Raising a lower bound with dressed operators: one C–O σ bond and one Si–C σ bond of the molecule C=[Si]1CO1

The molecule C₂H₄OSi (SMILES C=[Si]1CO1, with its heavy atoms numbered from the left). Bond lengths in Å: Si–C3 1.84; C3–O 1.51. We keep 4 electrons in 4 delocalized RHF/6-31G orbitals, named by their main parts, and freeze the other 34. Filled in the mean field: 1 = σ(C3–O) + σ(Si–C3), 2 = σ(C3–O) − σ(Si–C3). Empty: 3 = σ*(Si–C3) + σ*(C3–O), 4 = σ*(Si–C3) − σ*(C3–O).

Let a_p and b_p remove an up and a down electron from orbital p, and E_pq = a_p†a_q + b_p†b_q. Then H = Σ h_pq E_pq + ½ Σ (pq|rs) (E_pq E_rs − δ_qr E_ps) is defined by these rounded integrals, with h_pq = h_qp and (pq|rs) = (qp|rs) = (rs|pq). Any others are set to zero. That can drop small repulsion integrals, apart from their mean field, which we add to h. With that and the rounding, this H is only a model of the active space. Energies are in millihartree.
h11 = −2462, h22 = −1830, h33 = −1336, h44 = −1374, h12 = −37, h13 = 51, h14 = 139, h23 = −67, h24 = −132, h34 = 153
(11|11) = 664, (11|22) = 462, (11|33) = 476, (11|44) = 543, (22|22) = 479, (22|33) = 442, (22|44) = 449, (33|33) = 455, (33|44) = 453, (44|44) = 523
(12|12) = 88, (13|13) = 57, (14|14) = 119, (23|23) = 102, (24|24) = 45, (34|34) = 68
(11|12) = 72, (11|13) = −61, (11|14) = −20, (11|23) = −10, (11|24) = 75, (11|34) = −92, (22|12) = −35, (22|13) = −5, (22|14) = −50, (22|23) = 43, (22|24) = 28, (22|34) = −3, (33|12) = 11, (33|13) = −16, (33|14) = −36, (33|23) = 47, (33|24) = 33, (33|34) = −37, (44|12) = 8, (44|13) = −17, (44|14) = −72, (44|23) = 30, (44|24) = 53, (44|34) = −47
(12|13) = −42, (12|14) = 46, (12|23) = −21, (12|24) = 20, (12|34) = −65, (13|14) = −49, (13|23) = 23, (13|24) = −37, (13|34) = 33, (14|23) = −78, (14|24) = −2, (14|34) = −11, (23|24) = 12, (23|34) = −5, (24|34) = −27

E₀ is the lowest energy of this finite-basis H for 4 electrons with total spin 0. ⟨H⟩ is linear in the moments γ_pq = ⟨E_pq⟩ and Γ(pq|rs) = ⟨E_pq E_rs⟩ − δ_qr γ_ps, the spin-free one- and two-electron reduced density matrices (RDMs). As H is real, we can take the state to be real, with γ_pq = γ_qp and Γ(pq|rs) = Γ(rs|pq) = Γ(qp|sr). Minimizing ⟨H⟩ over all values of the moments that meet a chosen set of necessary conditions is a semidefinite program, and gives a lower bound (the variational 2-RDM method, or bootstrap).

Our operators are the excitations E_pq, the triplet excitations M_pq = √6 b_p†a_q, the singlet pairs S_pq = b_q a_p + b_p a_q, the triplet pairs T_pq = √6 a_q a_p, the hole pairs S† and T†, and c_p = √2 a_p and c†. The square roots only clear fractions. Averaging a state over all directions of its spin leaves γ and Γ unchanged, so we always do so, for trial states too. Then γ and Γ determine the averages of our operators' products, through ⟨a_p†a_q⟩ = γ_pq/2, ⟨a_p†b_r†b_s a_q⟩ = [2Γ(pq|rs) + Γ(ps|rq)]/6 and ⟨a_p†a_r†a_s a_q⟩ = [Γ(pq|rs) − Γ(ps|rq)]/6, and the same with a and b exchanged.

The N-representability conditions that we impose are:
- Sum rules, two for the number of electrons and one for the total spin: Σ γ_pp = 4, Σ_r Γ(pq|rr) = 3γ_pq and Σ_r Γ(pr|rq) = 0.
- The square O†O has ⟨O†O⟩ ≥ 0 for every real combination O of the operators in a chosen basis, so that their moment matrix ⟨A†B⟩ is positive semidefinite. It has a block for each type of operator, and the constant 1 counts as type E. Complete blocks give the P (S, T), Q (S†, T†) and G (E, M) conditions.

For a cubic operator O, the three-body terms cancel in the anticommutator {O†, O} = O†O + OO†, which we take as its square. So ⟨{O†, O}⟩ ≥ 0 is one more condition on the same moments (Erdahl). Cubic operators in the basis get blocks of their own, with entries ⟨{A†, B}⟩. The blocks Ec and Ma hold the products E_pq c_r (spin 1/2) and M_pq a_r (spin 3/2), and if complete they give the T2 condition. Sc and Ta hold S_pq c_r (spin 1/2) and T_pq a_r (spin 3/2), and give T1. Not all are independent, as S_pq c_r + S_qr c_p + S_rp c_q = 0.

This H is small enough to diagonalize, so we do that first. To make a trial state, we take the main kets of the exact lowest state, and optimize and round their amplitudes. This trial state, which we don't normalize, gives an upper bound. In its kets, pq creates the singlet pair a_p†b_q† + a_q†b_p†, and pp creates a_p†b_p†.
ψ = 1000|11 22⟩ − 90|11 33⟩ − 58|22 44⟩ − 35|11 44⟩ − 31|12 34⟩ − 29|22 33⟩ + 26|22 34⟩ + 17|12 33⟩ + 16|14 23⟩ + 11|33 44⟩ − 10|11 34⟩ + 7|13 22⟩ − 6|11 24⟩ − 4|14 22⟩ + 3|24 33⟩ − 2|13 44⟩ + 2|23 44⟩
Its energy is U ≈ −5802.732, and its correlation energy, counted from its first ket, is 34. The orbitals hold 1.98, 1.97, 0.03 and 0.02 electrons. By the gap we mean U minus the lower bound, and by a gain or loss a rise or fall of the lower bound. We also use E₀ to judge our progress and decide when to stop.

We start with every linear and quadratic operator in the basis. The bound is then −5803.847.

The solver's cost grows with the size of the moment matrix, so here we add dressed operators: fixed combinations of up to 8 terms, each of which takes only one row. To find candidates, we take the matrix that each cubic block would have if it were complete, as 1 − θ times its value at the minimizer plus θ times its value in ψ. We search it for small submatrices with a negative eigenvalue, and round the lowest eigenvectors of the most promising. There are three ways to use each: imposing only its own square, adding it to the basis as one operator, so that it can mix with the others in its block, and adding each of its terms separately. Each way includes the one before. At each step we try each candidate as one operator, and keep the one that gains most. Afterwards we compare the three ways for the winner and a random sample of the others. Choices are made before rounding, and ties or very near ties are broken arbitrarily. Gains, losses and computed bounds follow from the rounded gaps, so a very small gain or loss shows as zero. Moments, matrix entries, weights and other diagnostics are each rounded from unrounded values, so they can disagree in the last digits, or show as zero when small. Numbers are computed in floating point unless they are called proved. Proved bounds are rounded outwards, and the windows between them come from the printed numbers, as do percentages. By the minimizer we mean the optimal moments, taken near their analytic centre if they aren't unique.

The dual solution is a certificate: it writes ⟨H⟩ as the bound plus nonnegative terms, such as weighted squares. A term's slack is its value in ψ, so the slacks add up to the gap and show where the bound, or ψ, falls short. In a tight certificate, an operator's square can therefore have a large weight only if the operator nearly annihilates ψ. A certificate's split into squares isn't unique, so squares that we quote in different places can come from different splits. If a square averages to −v at the minimizer, forcing it up to zero should raise the bound by about kv²/2, where k is its stiffness. A new operator often gains more than that, since it allows other squares too. One extra solve gives the stiffness of every square: 1/k = gᵀ(∇²Φ)⁻¹g, where g is the gradient of that average with respect to the independent moments, and Φ = −μ Σ log det is the interior-point solver's barrier, summed over the blocks and scalar inequalities, at the central path's point with μ = gap/200.

Step 1. The gap is 1.115. We try 16 candidates, and show 5.
Slack in each block or other part of the certificate, leaving out any that rounds to zero: E 0.68, M 0.24, S 0.08, S† 0.04, T 0.04, T† 0.04.
The minimizer has Γ(24|42) = −0.0132 (−0.0141 in ψ; coefficient 45 in ⟨H⟩, counting every term with this moment). For A = M22a4 and B = M21a3,
⟨{A†, A}⟩ = 3γ22 − 3Γ(22|22) − Γ(22|44) − 2Γ(24|42) = 0.0233
⟨{A†, B}⟩ = Γ(12|34) − Γ(14|32) = 0.0449, ⟨{B†, B}⟩ = 3γ22 − 2Γ(11|22) + Γ(11|33) − Γ(12|21) − Γ(13|31) − 2Γ(22|33) − Γ(23|32) = 0.074
So O = A − 0.6B has ⟨{O†, O}⟩ = −0.0039, against 0.0014 in ψ.
θ | O | ⟨{O†, O}⟩ | in ψ | k | kv²/2 | gain from its square | as one operator | as separate terms
0 | E32c3 + 0.8 E41c3 + 0.7 E44c2 − 0.5 E22c2 + 0.24 E11c2 + 0.2 E31c3 − 0.06 E24c4 | −0.017 | 0.0066 | 1500 | 0.22 | 0.116 | 0.116 | 0.131
0.7 | M21a2 − 0.7 M31a3 + 0.7 M32a4 − 0.4 M42a3 + 0.3 M32a3 − 0.2 M21a4 − 0.03 M23a4 | −0.019 | 0.0005 | 1500 | 0.27 | 0.174 | 0.174 | 0.652
0.7 | M33a4 + 0.6 M21a3 − 0.6 M22a4 | −0.012 | 0.0019 | 2500 | 0.18 | 0.145 | 0.145 | 0.257
0 | M22a4 − 0.6 M21a3 | −0.0039 | 0.0014 | 38000 | 0.29 | 0.211 | 0.211 | 0.215
0.7 | S11c4 + 0.6 S22c3 + 0.6 S23c1 − 0.5 S13c2 − 0.3 S11c3 + 0.03 S44c3 | −0.020 | 0.0013 | 1300 | 0.26 | 0.136 | 0.136 | 0.209
We keep M22a4 − 0.6 M21a3. Since M21a3 puts an electron into the nearly full σ(C3–O) − σ(Si–C3), and its adjoint puts an electron into the nearly full σ(C3–O) + σ(Si–C3), both nearly annihilate ψ, and its square averages to only 0.072 there.

Step 2. The gap is 0.904. We try 14 candidates, and show 5.
Terms with most slack, taking at most one from each block: the square of E12 − 0.81 E43 − 0.42 E22 − 0.35 E13 + … with weight 99 has 0.22; the square of M22a4 − 0.6 M21a3 with weight 90 has 0.13.
The minimizer has Γ(33|33) = 0.0220 (0.0189 in ψ) and Γ(33|44) = 0.012 (0.009 in ψ). For A = M33a4 and B = M11a4,
⟨{A†, A}⟩ = 3γ33 − 3Γ(33|33) − Γ(33|44) − 2Γ(34|43) = 0.0002
⟨{A†, B}⟩ = −Γ(11|33) − 2Γ(13|31) = 0.0075, ⟨{B†, B}⟩ = 3γ11 − 3Γ(11|11) − Γ(11|44) − 2Γ(14|41) = 0.014
So O = A − 0.4B has ⟨{O†, O}⟩ = −0.0036, against 0.0011 in ψ.
θ | O | ⟨{O†, O}⟩ | in ψ | k | kv²/2 | gain from its square | as one operator | as separate terms
0.7 | E31c4 + 0.37 E41c3 + 0.3 E43c1 + 0.2 E34c1 − 0.1 E32c4 + 0.1 E41c4 + 0.01 E31c2 − 0.006 E11c4 | −0.0031 | 0.00045 | 26000 | 0.12 | 0.219 | 0.219 | 0.245
0 | M33a4 − 0.7 M11a4 + 0.6 M31a3 − 0.5 M32a4 − 0.5 M42a3 − 0.3 M22a4 | −0.012 | 0.0045 | 990 | 0.071 | 0.061 | 0.061 | 0.164
0 | M33a4 − 0.4 M11a4 | −0.0036 | 0.0011 | 9200 | 0.060 | 0.043 | 0.043 | 0.046
0.7 | S22c3 + 0.8 S11c4 − 0.4 S11c3 + 0.03 S44c3 | −0.010 | 0.0007 | 1500 | 0.075 | 0.093 | 0.093 | 0.094
0 | S22c3 + 0.9 S11c4 − 0.3 S11c3 + 0.04 S44c3 | −0.011 | 0.0021 | 1100 | 0.067 | 0.075 | 0.075 | 0.094
We keep E31c4 + 0.37 E41c3 + 0.3 E43c1 + 0.2 E34c1 − 0.1 E32c4 + 0.1 E41c4 + 0.01 E31c2 − 0.006 E11c4. Since E32c4 takes an electron from the nearly empty orbital 4, and its adjoint puts an electron into the nearly full σ(C3–O) − σ(Si–C3), both nearly annihilate ψ, and its square averages to only 0.063 there.

Step 3. The gap is 0.685. We try 13 candidates, and show 5.
The minimizer has Γ(22|44) = 0.0199 (0.0227 in ψ) and γ44 = 0.0168 (0.0176 in ψ). For A = M43a4, B = M22a3 and C = M31a3,
⟨{A†, A}⟩ = 3γ44 − Γ(33|44) − 2Γ(34|43) − 3Γ(44|44) = 0.0023
⟨{A†, B}⟩ = Γ(22|44) + 2Γ(24|42) = −0.0067, ⟨{B†, B}⟩ = 3γ22 − 3Γ(22|22) − Γ(22|33) − 2Γ(23|32) = 0.0102
⟨{A†, C}⟩ = Γ(13|44) + 2Γ(14|43) = −0.003, ⟨{B†, C}⟩ = −2Γ(12|23) − Γ(13|22) = −0.003, ⟨{C†, C}⟩ = 3γ33 − Γ(11|33) − 2Γ(13|31) − 3Γ(33|33) = 0.03
So O = A + 0.6B + 0.1C has ⟨{O†, O}⟩ = −0.0027, against 0.00085 in ψ.
θ | O | ⟨{O†, O}⟩ | in ψ | k | kv²/2 | gain from its square | as one operator | as separate terms
0 | M43a4 + 0.6 M22a3 + 0.1 M31a3 | −0.0027 | 0.00085 | 2100 | 0.008 | 0.009 | 0.016 | 0.020
0.7 | M41a4 + 0.8 M32a4 − 0.8 M33a4 + 0.7 M42a3 + 0.4 M11a4 − 0.2 M12a4 + 0.02 M13a4 − 0.02 M23a4 | −0.012 | 0.0004 | 840 | 0.060 | 0.049 | 0.053 | 0.238
0.7 | M32a4 − 0.7 M31a3 + 0.54 M41a4 − 0.2 M41a3 − 0.04 M23a4 | −0.0052 | 0.00056 | 5300 | 0.072 | 0.054 | 0.054 | 0.209
0 | M42a3 + 0.9 M41a4 + 0.8 M32a4 − 0.8 M33a4 − 0.2 M12a4 | −0.0075 | 0.0050 | 540 | 0.015 | 0.012 | 0.014 | 0.041
0 | S34c2 − 0.8 S24c3 − 0.8 S33c1 − 0.03 S11c2 − 0.03 S22c1 | −0.0069 | 0.0026 | 930 | 0.022 | 0.019 | 0.019 | 0.180
We keep M32a4 − 0.7 M31a3 + 0.54 M41a4 − 0.2 M41a3 − 0.04 M23a4. To see why M32a4 and M23a4 go together, note that (M32a4)†|11 33⟩ = −(M23a4)†|11 22⟩. These kets have amplitudes −90 and 1000 in ψ, so they cancel in the adjoint of M32a4 − 0.09 M23a4. Its square averages to 0.021 in ψ, against 0.069 for M32a4 alone.

Step 4. The gap is 0.631. We try 13 candidates, and show 5.
Slack by part: E 0.28, M 0.04, S 0.03, S† 0.04, T 0.01, T† 0.01, Ec 0.06, Ma 0.16.
The minimizer has Γ(33|33) = 0.023 (0.019 in ψ) and Γ(13|42) = −0.0009 (−0.0017 in ψ; coefficient −74 in ⟨H⟩). For A = M21a2, B = M33a4, C = M42a3 and D = M12a3,
⟨{A†, A}⟩ = 3γ22 − Γ(11|22) − 2Γ(12|21) − 3Γ(22|22) = 0.0020
⟨{A†, B}⟩ = 0, ⟨{B†, B}⟩ = 3γ33 − 3Γ(33|33) − Γ(33|44) − 2Γ(34|43) = 0.0027
⟨{A†, C}⟩ = Γ(12|43) + 2Γ(13|42) = 0.0066, ⟨{B†, C}⟩ = 3Γ(24|34) = 0.0028, ⟨{C†, C}⟩ = 3γ44 + Γ(22|33) − 2Γ(22|44) − Γ(23|32) − Γ(24|42) − 2Γ(33|44) − Γ(34|43) = 0.012
⟨{A†, D}⟩ = 3Γ(12|13) = 0.0019, ⟨{B†, D}⟩ = Γ(12|43) + 2Γ(13|42) = 0.0066, ⟨{C†, D}⟩ = 3γ14 − Γ(12|24) − Γ(13|34) − 2Γ(14|22) − 2Γ(14|33) = −0.0007, ⟨{D†, D}⟩ = 3γ11 − 2Γ(11|22) − 2Γ(11|33) − Γ(12|21) − Γ(13|31) + Γ(22|33) − Γ(23|32) = 0.013
So O = A + 0.9B − 0.6C − 0.5D has ⟨{O†, O}⟩ = −0.0074, against 0.0011 in ψ.
θ | O | ⟨{O†, O}⟩ | in ψ | k | kv²/2 | gain from its square | as one operator | as separate terms
0 | M21a2 + 0.9 M33a4 − 0.6 M42a3 − 0.5 M12a3 | −0.0074 | 0.0011 | 2900 | 0.079 | 0.082 | 0.123 | 0.215
0.7 | M21a2 + 0.65 M32a4 − 0.4 M31a3 + 0.3 M43a4 − 0.02 M23a4 | −0.0048 | 0.00025 | 1900 | 0.022 | 0.026 | 0.088 | 0.155
0 | M21a2 − 0.7 M12a3 + 0.6 M33a4 − 0.6 M42a3 − 0.3 M22a4 | −0.0084 | 0.0017 | 2300 | 0.081 | 0.074 | 0.114 | 0.237
0 | S22c3 + 0.7 S11c4 − 0.5 S14c3 − 0.5 S33c2 − 0.4 S11c3 + 0.1 S23c1 + 0.03 S44c3 | −0.013 | 0.0010 | 960 | 0.081 | 0.059 | 0.059 | 0.065
0 | S23c4 + 0.9 S44c1 − 0.8 S11c4 − 0.8 S23c1 − 0.8 S24c3 | −0.017 | 0.0031 | 550 | 0.079 | 0.068 | 0.068 | 0.098
We keep M21a2 + 0.9 M33a4 − 0.6 M42a3 − 0.5 M12a3.

Step 5. The gap is 0.508. We try 14 candidates, and show 6.
Terms with most slack: the square of E14 − 0.76 E13 − 0.48 E23 + 0.35 E12 + … with weight 153 has 0.11; the square of E31c4 + 0.37 E41c3 + 0.3 E43c1 + 0.2 E34c1 + … with weight 116 has 0.05; the square of M32a4 − 0.7 M31a3 − 0.68 M22a4 + 0.54 M41a4 + … with weight 52 has 0.05.
The minimizer has Γ(11|33) = 0.0434 (0.0400 in ψ) and Γ(11|44) = 0.0094 (0.0121 in ψ). For A = M21a4, B = M12a3, C = M12a4 and D = M41a2,
⟨{A†, A}⟩ = 3γ22 − 2Γ(11|22) + Γ(11|44) − Γ(12|21) − Γ(14|41) − 2Γ(22|44) − Γ(24|42) = 0.0137
⟨{A†, B}⟩ = 0, ⟨{B†, B}⟩ = 3γ11 − 2Γ(11|22) − 2Γ(11|33) − Γ(12|21) − Γ(13|31) + Γ(22|33) − Γ(23|32) = 0.0122
⟨{A†, C}⟩ = −3Γ(12|12) = −0.0252, ⟨{B†, C}⟩ = −2Γ(11|34) − Γ(13|41) + Γ(22|34) − Γ(23|42) = −0.0191, ⟨{C†, C}⟩ = 3γ11 − 2Γ(11|22) − 2Γ(11|44) − Γ(12|21) − Γ(14|41) + Γ(22|44) − Γ(24|42) = 0.078
⟨{A†, D}⟩ = −3Γ(24|24) = 0.193, ⟨{B†, D}⟩ = 3Γ(13|14) = 0.161, ⟨{C†, D}⟩ = 3Γ(14|14) = −0.35, ⟨{D†, D}⟩ = 3γ44 + Γ(11|22) − 2Γ(11|44) − Γ(12|21) − Γ(14|41) − 2Γ(22|44) − Γ(24|42) = 5.87
So O = A + 0.9B + 0.4C − 0.03D has ⟨{O†, O}⟩ = −0.0044, against 0.00087 in ψ.
θ | O | ⟨{O†, O}⟩ | in ψ | k | kv²/2 | gain from its square | as one operator | as separate terms
0 | E42c3 + 0.7 E42c4 + 0.2 E43c2 + 0.2 E44c2 + 0.03 E24c3 | −0.00078 | 0.0023 | 5000 | 0.002 | 0.002 | 0.017 | 0.022
0 | M12a3 − 0.8 M42a3 − 0.5 M33a4 + 0.4 M22a4 − 0.3 M32a4 + 0.2 M12a4 − 0.2 M41a3 − 0.02 M41a2 | −0.010 | 0.0004 | 1200 | 0.060 | 0.037 | 0.055 | 0.170
0 | M21a4 + 0.9 M12a3 + 0.4 M12a4 − 0.03 M41a2 | −0.0044 | 0.00087 | 2200 | 0.021 | 0.018 | 0.030 | 0.045
0.7 | M12a3 − 0.9 M42a3 − 0.5 M33a4 + 0.4 M22a4 − 0.3 M32a4 + 0.2 M12a4 − 0.2 M41a3 − 0.02 M41a2 | −0.010 | 0.0007 | 1000 | 0.050 | 0.036 | 0.057 | 0.170
0 | M12a3 + 0.6 M22a4 + 0.5 M11a3 + 0.4 M32a3 − 0.4 M42a3 | −0.0040 | 0.0015 | 2800 | 0.022 | 0.019 | 0.043 | 0.075
0 | S11c4 + 0.7 S44c1 + 0.5 S22c3 + 0.5 S23c1 − 0.3 S11c3 − 0.2 S33c1 − 0.2 S44c2 + 0.03 S44c3 | −0.012 | 0.0006 | 790 | 0.057 | 0.042 | 0.042 | 0.045
We keep M12a3 − 0.9 M42a3 − 0.5 M33a4 + 0.4 M22a4 − 0.3 M32a4 + 0.2 M12a4 − 0.2 M41a3 − 0.02 M41a2.

Step 6. The gap is 0.451. We try 13 candidates, and show 6.
Slack by part: E 0.178, M 0.034, S 0.032, S† 0.026, T 0.015, T† 0.015, Ec 0.058, Ma 0.093.
The minimizer has γ33 = 0.0296 (0.0272 in ψ) and Γ(13|22) = 0.0294 (0.0261 in ψ; coefficient −10 in ⟨H⟩). For A = S24c3, B = S24c1 and C = S23c4,
⟨{A†, A}⟩ = 4 − 2γ22 − 2γ33 − 2γ44 + Γ(22|33) + 2Γ(22|44) + 2Γ(24|42) + Γ(33|44) = 0.0002
⟨{A†, B}⟩ = −2γ13 + Γ(13|22) + Γ(13|44) = 0, ⟨{B†, B}⟩ = 4 − 2γ11 − 2γ22 − 2γ44 + Γ(11|22) + Γ(11|44) + 2Γ(22|44) + 2Γ(24|42) = 0.000
⟨{A†, C}⟩ = −2 + γ22 + γ33 + γ44 − Γ(22|33) − Γ(22|44) − Γ(23|32) − Γ(24|42) + Γ(34|43) = 0.0062, ⟨{B†, C}⟩ = γ13 − Γ(12|23) − Γ(13|22) + Γ(14|43) = −0.0035, ⟨{C†, C}⟩ = 4 − 2γ22 − 2γ33 − 2γ44 + 2Γ(22|33) + Γ(22|44) + 2Γ(23|32) + Γ(33|44) = 0.014
So O = A − 0.7B − 0.5C has ⟨{O†, O}⟩ = −0.0050, against 0.0013 in ψ.
θ | O | ⟨{O†, O}⟩ | in ψ | k | kv²/2 | gain from its square | as one operator | as separate terms
0.7 | E42c3 + E42c4 + 0.43 E44c2 + 0.2 E43c2 − 0.1 E43c3 + 0.02 E14c3 + 0.02 E24c3 + 0.005 E22c3 | −0.0044 | 0.0014 | 3100 | 0.030 | 0.024 | 0.024 | 0.035
0.7 | E42c3 + E42c4 + 0.41 E44c2 + 0.2 E43c2 + 0.024 E24c3 + 0.02 E14c3 + 0.005 E22c3 | −0.0042 | 0.0015 | 3000 | 0.026 | 0.021 | 0.021 | 0.032
0 | M21a2 − 0.5 M41a4 + 0.3 M12a3 + 0.3 M21a4 + 0.2 M12a4 + 0.2 M42a4 − 0.02 M41a2 | −0.0063 | 0.00038 | 2300 | 0.046 | 0.042 | 0.051 | 0.132
0 | M21a2 + 0.2 M32a4 | −0.0019 | 0.00050 | 12000 | 0.022 | 0.018 | 0.041 | 0.054
0 | M43a4 + 0.5 M22a3 + 0.1 M32a4 | −0.0039 | 0.00043 | 3700 | 0.028 | 0.028 | 0.048 | 0.075
0 | S24c3 − 0.7 S24c1 − 0.5 S23c4 | −0.0050 | 0.0013 | 2000 | 0.025 | 0.022 | 0.022 | 0.022
We keep M21a2 − 0.5 M41a4 + 0.3 M12a3 + 0.3 M21a4 + 0.2 M12a4 + 0.2 M42a4 − 0.02 M41a2. Note that M21a4|11 44⟩ = −M41a2|11 22⟩. These kets have amplitudes −35 and 1000 in ψ, so they cancel in M21a4 − 0.035 M41a2. Its square averages to 0.010 in ψ, against 0.017 for M21a4 alone.

Step 7. The gap is 0.400. We try 14 candidates, and show 5.
The minimizer has Γ(11|23) = 0.028 (0.000 in ψ; coefficient −20 in ⟨H⟩) and γ23 = 0.013 (−0.001 in ψ; coefficient −134 in ⟨H⟩). For A = M11a2, B = M22a3, C = M32a3 and D = M12a4,
⟨{A†, A}⟩ = 3γ11 − 3Γ(11|11) − Γ(11|22) − 2Γ(12|21) = 0.0014
⟨{A†, B}⟩ = Γ(11|23) + 2Γ(12|31) = 0.0017, ⟨{B†, B}⟩ = 3γ22 − 3Γ(22|22) − Γ(22|33) − 2Γ(23|32) = 0.0135
⟨{A†, C}⟩ = Γ(11|33) + 2Γ(13|31) = −0.0053, ⟨{B†, C}⟩ = 3γ23 − 3Γ(22|23) − 3Γ(23|33) = 0.0026, ⟨{C†, C}⟩ = 3γ33 − Γ(22|33) − 2Γ(23|32) − 3Γ(33|33) = 0.015
⟨{A†, D}⟩ = 3Γ(11|14) + Γ(12|24) − Γ(14|22) = −0.0008, ⟨{B†, D}⟩ = −2Γ(12|34) − Γ(14|32) = −0.0315, ⟨{C†, D}⟩ = −2Γ(13|34) − Γ(14|33) = −0.0014, ⟨{D†, D}⟩ = 3γ11 − 2Γ(11|22) − 2Γ(11|44) − Γ(12|21) − Γ(14|41) + Γ(22|44) − Γ(24|42) = 0.079
So O = A − 0.7B + 0.4C − 0.3D has ⟨{O†, O}⟩ = −0.0030, against 0.0011 in ψ.
θ | O | ⟨{O†, O}⟩ | in ψ | k | kv²/2 | gain from its square | as one operator | as separate terms
0 | E31c4 + 0.3 E41c3 + 0.3 E41c4 + 0.23 E43c1 + 0.2 E34c1 − 0.005 E11c4 | −0.00038 | 0.0011 | 60000 | 0.004 | 0.004 | 0.022 | 0.025
0 | M42a3 − 0.9 M32a3 + 0.9 M43a4 + 0.8 M42a4 + 0.5 M22a3 − 0.5 M41a3 + 0.04 M13a4 + 0.02 M23a4 | −0.011 | 0.0004 | 1100 | 0.067 | 0.051 | 0.075 | 0.263
0.7 | M32a3 − M43a4 − 0.6 M22a3 + 0.6 M31a3 − 0.5 M32a4 − 0.5 M42a3 + 0.3 M41a3 − 0.03 M13a4 | −0.0078 | 0.00030 | 1500 | 0.046 | 0.044 | 0.082 | 0.246
0 | M11a2 − 0.7 M22a3 + 0.4 M32a3 − 0.3 M12a4 | −0.0030 | 0.0011 | 7000 | 0.032 | 0.027 | 0.032 | 0.074
0.7 | S24c1 − S34c1 + 0.6 S44c1 + 0.5 S34c2 − 0.4 S33c1 + 0.3 S44c2 − 0.2 S14c2 − 0.03 S11c2 | −0.0074 | 0.00054 | 1600 | 0.044 | 0.042 | 0.042 | 0.098
We keep M32a3 − M43a4 − 0.6 M22a3 + 0.6 M31a3 − 0.5 M32a4 − 0.5 M42a3 + 0.3 M41a3 − 0.03 M13a4. Note that (M32a3)†|12 34⟩ = −(M13a4)†|11 22⟩. These kets have amplitudes −31 and 1000 in ψ, so they cancel in the adjoint of M32a3 − 0.031 M13a4. Its square averages to 0.010 in ψ, against 0.016 for M32a3 alone.

Step 8. The gap is 0.318. We try 14 candidates, and show 5.
Slack by part: E 0.119, M 0.015, S 0.020, S† 0.012, T 0.012, T† 0.012, Ec 0.032, Ma 0.096.
Terms with most slack: the square of E14 − 0.5 E23 − 0.37 E13 + 0.22 E12 + … with weight 284 has 0.09; the square of M42a3 − 0.75 M21a2 − 0.43 M33a4 + 0.42 M22a4 + … with weight 35 has 0.05.
θ | O | ⟨{O†, O}⟩ | in ψ | k | kv²/2 | gain from its square | as one operator | as separate terms
0 | E31c4 + 0.37 E41c3 + 0.3 E43c1 + 0.23 E34c1 + 0.13 E41c4 − 0.08 E32c4 − 0.004 E11c4 | −0.00016 | 0.00053 | 130000 | 0.002 | 0.001 | 0.010 | 0.012
0.7 | M11a2 + M32a3 − 0.9 M42a3 + 0.6 M11a3 − 0.3 M12a4 + 0.1 M21a3 − 0.02 M23a4 − 0.01 M13a4 | −0.0054 | 0.00016 | 2400 | 0.035 | 0.044 | 0.061 | 0.191
0.7 | M11a2 + 0.6 M32a3 + 0.5 M11a3 − 0.5 M42a3 − 0.24 M12a4 + 0.1 M21a3 − 0.01 M23a4 | −0.0032 | 0.00028 | 6500 | 0.033 | 0.036 | 0.048 | 0.138
0 | M33a4 − 0.5 M11a4 + 0.5 M31a4 + 0.5 M42a4 − 0.2 M32a4 | −0.0024 | 0.00077 | 4700 | 0.014 | 0.012 | 0.022 | 0.061
0.7 | S13c4 + 0.46 S44c1 + 0.14 S14c2 − 0.06 S22c4 − 0.01 S11c2 + 0.01 S22c1 | −0.0014 | 0.00014 | 28000 | 0.027 | 0.038 | 0.038 | 0.043
We keep M11a2 + M32a3 − 0.9 M42a3 + 0.6 M11a3 − 0.3 M12a4 + 0.1 M21a3 − 0.02 M23a4 − 0.01 M13a4.

Step 9. The gap is 0.257. We try 14 candidates, and show 4.
The minimizer has Γ(34|34) = 0.0100 (0.0094 in ψ; coefficient 68 in ⟨H⟩) and Γ(12|33) = −0.0117 (−0.0104 in ψ; coefficient 22 in ⟨H⟩). For A = M42a3, B = M32a4, C = M31a4 and D = M43a4,
⟨{A†, A}⟩ = 3γ44 + Γ(22|33) − 2Γ(22|44) − Γ(23|32) − Γ(24|42) − 2Γ(33|44) − Γ(34|43) = 0.01483
⟨{A†, B}⟩ = −3Γ(34|34) = −0.02989, ⟨{B†, B}⟩ = 3γ33 − 2Γ(22|33) + Γ(22|44) − Γ(23|32) − Γ(24|42) − 2Γ(33|44) − Γ(34|43) = 0.0700
⟨{A†, C}⟩ = 0, ⟨{B†, C}⟩ = −2Γ(12|33) + Γ(12|44) − Γ(13|32) − Γ(14|42) = 0.0132, ⟨{C†, C}⟩ = 3γ33 − 2Γ(11|33) + Γ(11|44) − Γ(13|31) − Γ(14|41) − 2Γ(33|44) − Γ(34|43) = 0.0148
⟨{A†, D}⟩ = Γ(23|34) − Γ(24|33) + 3Γ(24|44) = 0.0028, ⟨{B†, D}⟩ = −3Γ(23|43) = −0.0040, ⟨{C†, D}⟩ = −3Γ(13|43) = −0.0012, ⟨{D†, D}⟩ = 3γ44 − Γ(33|44) − 2Γ(34|43) − 3Γ(44|44) = 0.0025
So O = A + 0.5B − 0.4C − 0.4D has ⟨{O†, O}⟩ = −0.0011, against 0.00050 in ψ.
θ | O | ⟨{O†, O}⟩ | in ψ | k | kv²/2 | gain from its square | as one operator | as separate terms
0 | E31c4 + 0.43 E41c3 + 0.3 E43c1 + 0.25 E34c1 − 0.15 E32c4 − 0.1 E13c2 − 0.004 E11c4 | −0.00014 | 0.00062 | 160000 | 0.002 | 0.002 | 0.010 | 0.012
0.7 | M42a3 − 0.5 M31a4 + 0.5 M32a4 + 0.2 M12a3 + 0.1 M22a4 + 0.006 M13a4 | −0.0011 | 0.00016 | 52000 | 0.031 | 0.029 | 0.050 | 0.117
0 | M42a3 + 0.5 M32a4 − 0.4 M31a4 − 0.4 M43a4 | −0.0011 | 0.00050 | 32000 | 0.019 | 0.019 | 0.057 | 0.093
0 | M42a3 − 0.6 M33a4 + 0.5 M32a4 + 0.3 M12a3 − 0.3 M31a4 | −0.0016 | 0.00063 | 18000 | 0.023 | 0.017 | 0.041 | 0.088
We keep M42a3 + 0.5 M32a4 − 0.4 M31a4 − 0.4 M43a4.

Step 10. The gap is 0.200. We try 10 candidates, and show 6.
Slack by part: E 0.083, M 0.006, S 0.019, S† 0.015, T 0.001, T† 0.002, Ma 0.074.
Terms with most slack: the square of E14 − 0.47 E23 − 0.22 E24 − 0.15 + … with weight 325 has 0.06; the square of M42a3 − 0.59 M21a2 − 0.53 M43a4 + 0.48 M22a4 + … with weight 41 has 0.044.
The minimizer has Γ(33|33) = 0.0200 (0.0189 in ψ) and Γ(13|31) = −0.0235 (−0.0228 in ψ; coefficient 57 in ⟨H⟩). For A = M33a4, B = M11a4, C = M31a4 and D = M12a4,
⟨{A†, A}⟩ = 3γ33 − 3Γ(33|33) − Γ(33|44) − 2Γ(34|43) = 0.00318
⟨{A†, B}⟩ = −Γ(11|33) − 2Γ(13|31) = 0.00568, ⟨{B†, B}⟩ = 3γ11 − 3Γ(11|11) − Γ(11|44) − 2Γ(14|41) = 0.0131
⟨{A†, C}⟩ = −3Γ(13|33) + Γ(13|44) − Γ(14|43) = 0.00361, ⟨{B†, C}⟩ = 3γ13 − 3Γ(11|13) − 2Γ(13|44) − Γ(14|43) = −0.0001, ⟨{C†, C}⟩ = 3γ33 − 2Γ(11|33) + Γ(11|44) − Γ(13|31) − Γ(14|41) − 2Γ(33|44) − Γ(34|43) = 0.0151
⟨{A†, D}⟩ = −Γ(12|33) − 2Γ(13|32) = −0.0034, ⟨{B†, D}⟩ = −3Γ(11|12) + Γ(12|44) − Γ(14|42) = 0.0042, ⟨{C†, D}⟩ = −3Γ(12|13) = −0.002, ⟨{D†, D}⟩ = 3γ11 − 2Γ(11|22) − 2Γ(11|44) − Γ(12|21) − Γ(14|41) + Γ(22|44) − Γ(24|42) = 0.074
So O = A − 0.4B − 0.2C + 0.07D has ⟨{O†, O}⟩ = −0.00042, against 0.00041 in ψ.
θ | O | ⟨{O†, O}⟩ | in ψ | k | kv²/2 | gain from its square | as one operator | as separate terms
0 | M11a2 + 0.8 M22a3 − 0.6 M11a3 + 0.6 M12a4 + 0.4 M32a3 + 0.2 M31a3 + 0.02 M31a2 − 0.02 M41a2 | −0.0026 | 0.00028 | 6400 | 0.022 | 0.018 | 0.026 | 0.082
0 | M33a4 − 0.7 M11a4 − 0.7 M31a4 − 0.5 M32a3 − 0.4 M41a3 − 0.3 M22a4 | −0.0021 | 0.00087 | 2900 | 0.006 | 0.008 | 0.024 | 0.069
0.7 | M11a2 + M22a3 − 0.7 M21a2 − 0.69 M11a3 + 0.65 M12a4 + 0.46 M32a3 + 0.02 M31a2 − 0.02 M41a2 | −0.0033 | 0.00037 | 2900 | 0.016 | 0.015 | 0.023 | 0.080
0.7 | M22a3 + 0.7 M11a2 − 0.6 M21a2 + 0.32 M12a4 + 0.3 M32a3 + 0.015 M31a2 − 0.01 M41a2 | −0.0014 | 0.00006 | 16000 | 0.016 | 0.016 | 0.024 | 0.076
0 | M33a4 − 0.4 M11a4 − 0.2 M31a4 + 0.07 M12a4 | −0.00042 | 0.00041 | 57000 | 0.005 | 0.005 | 0.012 | 0.042
0.7 | S13c4 + 0.85 S12c4 − 0.7 S24c1 − 0.4 S11c3 − 0.3 S14c3 − 0.3 S23c4 + 0.02 S33c4 + 0.016 S44c3 | −0.0025 | 0.00020 | 7700 | 0.024 | 0.021 | 0.021 | 0.027
We keep M11a2 + 0.8 M22a3 − 0.6 M11a3 + 0.6 M12a4 + 0.4 M32a3 + 0.2 M31a3 + 0.02 M31a2 − 0.02 M41a2.

Step 11. The gap is 0.174. We try 12 candidates, and show 5.
θ | O | ⟨{O†, O}⟩ | in ψ | k | kv²/2 | gain from its square | as one operator | as separate terms
0 | M21a2 − 0.7 M41a4 − 0.6 M21a4 + 0.6 M42a4 − 0.4 M11a4 − 0.4 M43a4 − 0.3 M31a3 − 0.25 M41a3 | −0.0013 | 0.00056 | 9500 | 0.008 | 0.008 | 0.013 | 0.065
0.7 | M21a2 + 0.4 M42a4 − 0.3 M11a4 − 0.3 M21a4 + 0.3 M33a4 − 0.3 M41a3 − 0.3 M42a3 − 0.1 M32a3 | −0.00074 | 0.000067 | 39000 | 0.011 | 0.010 | 0.028 | 0.071
0 | S23c4 − S24c3 + 0.8 S13c2 + 0.7 S33c2 + 0.7 S44c1 − 0.6 S44c2 − 0.5 S22c3 + 0.5 S34c1 | −0.0030 | 0.00052 | 2400 | 0.011 | 0.009 | 0.009 | 0.017
0 | S24c3 − 0.6 S13c2 − 0.6 S23c4 − 0.6 S34c1 + 0.3 S22c3 + 0.2 S44c2 | −0.0010 | 0.00030 | 14000 | 0.007 | 0.006 | 0.006 | 0.010
0.7 | S11c4 − 0.9 S22c4 − 0.9 S24c3 − 0.7 S22c3 − 0.4 S12c4 + 0.3 S23c4 − 0.05 S33c4 | −0.0020 | 0.00005 | 3600 | 0.007 | 0.008 | 0.008 | 0.010
We keep M21a2 + 0.4 M42a4 − 0.3 M11a4 − 0.3 M21a4 + 0.3 M33a4 − 0.3 M41a3 − 0.3 M42a3 − 0.1 M32a3.

Step 12. The gap is 0.146. We try 11 candidates, and show 5.
Slack by part: E 0.053, M 0.005, S 0.024, S† 0.014, T 0.002, T† 0.002, Ma 0.046.
Terms with most slack: the square of E14 − 0.39 E23 − 0.27 E24 − 0.11 + … with weight 349 has 0.053; the square of M42a3 − 0.93 M21a2 + 0.6 M22a4 + 0.44 M32a3 + … with weight 30 has 0.026.
θ | O | ⟨{O†, O}⟩ | in ψ | k | kv²/2 | gain from its square | as one operator | as separate terms
0 | M11a2 − 0.7 M21a3 + 0.6 M22a4 − 0.5 M11a4 − 0.2 M41a3 + 0.03 M31a2 | −0.00076 | 0.00029 | 32000 | 0.009 | 0.008 | 0.019 | 0.031
0.7 | M21a4 − 0.5 M21a3 − 0.2 M42a3 + 0.19 M12a4 + 0.12 M32a3 + 0.03 M31a2 − 0.02 M41a2 − 0.004 M13a4 | −0.00030 | 0.000027 | 110000 | 0.005 | 0.007 | 0.020 | 0.041
0 | S12c3 − S13c4 − 0.6 S22c4 + 0.4 S14c3 − 0.14 S34c2 − 0.03 S33c4 | −0.00092 | 0.00071 | 13000 | 0.006 | 0.005 | 0.005 | 0.015
0.7 | S22c3 + 0.48 S22c4 + 0.3 S13c4 − 0.2 S11c3 + 0.2 S44c1 + 0.03 S33c4 + 0.02 S44c3 | −0.00062 | 0.000065 | 37000 | 0.007 | 0.010 | 0.010 | 0.011
0 | S12c3 − 0.7 S11c4 + 0.43 S12c4 − 0.26 S22c4 − 0.2 S13c4 | −0.00015 | 0.000048 | 140000 | 0.002 | 0.002 | 0.002 | 0.002
We keep M21a4 − 0.5 M21a3 − 0.2 M42a3 + 0.19 M12a4 + 0.12 M32a3 + 0.03 M31a2 − 0.02 M41a2 − 0.004 M13a4. Note that M21a3|11 33⟩ = −M31a2|11 22⟩. These kets have amplitudes −90 and 1000 in ψ, so they cancel in M21a3 − 0.09 M31a2. Its square averages to 0.024 in ψ, against 0.072 for M21a3 alone.

With 12 dressed operators, the bound is −5802.858 and the gap is 0.126. We stop here to keep the program small. The operators' squares alone would leave a gap of 0.381, and their separate terms (32 operators) would leave 0.097.
For comparison, a greedy search with up to 12 plain operators picks these, with the gap after each: M21a3 and M22a4 → 0.900; M31a2 → 0.662; M21a4 → 0.611; M22a3 → 0.532; M11a3 → 0.495; M41a2 → 0.427; M12a4 → 0.330; M41a4 → 0.296; M32a3 and M42a4 → 0.226; M42a3 → 0.204.

Completing every cubic block would leave a gap of 0.019.

The sum-of-squares certificate for the conditions that we chose, rounded to rational numbers and verified in exact arithmetic, proves E₀ ≥ −5802.859. These are some of its main squares:
weight | operator | slack
325 | E14 − 0.43 E23 − 0.32 E24 − 0.1 E32 + … | 0.057
257 | S34 + 0.11 S33 − 0.07 S12 + 0.07 S44 + … | 0.010
111 | S11† + 0.43 S12† + 0.2 S22† − 0.08 S34† + … | 0.006
102 | S33 + 0.67 S44 + 0.11 S22 + 0.1 S23 + … | 0.008
74 | S12† − 0.09 S13† − 0.08 S34† + 0.06 S14† + … | 0.005
46 | M14 − 0.65 M13 − 0.31 M23 − 0.11 M24 + … | 0.012
Note that E14|14 23⟩ = 2 E32|11 22⟩ and E14|12 34⟩ = −E32|11 22⟩. In ψ, |14 23⟩, |12 34⟩ and |11 22⟩ have amplitudes 16, −31 and 1000, so they cancel in E14 − 0.063 E32. Its square averages to 0.0081 in ψ, against 0.016 for E14 alone.

With the trial state, we have proved −5802.859 ≤ E₀ ≤ −5802.731, a window of 0.128, or 0.38% of ψ's correlation energy. Our earlier diagonalization gave E₀ ≈ −5802.751, so the lower bound is off by 0.108 and the upper by 0.020.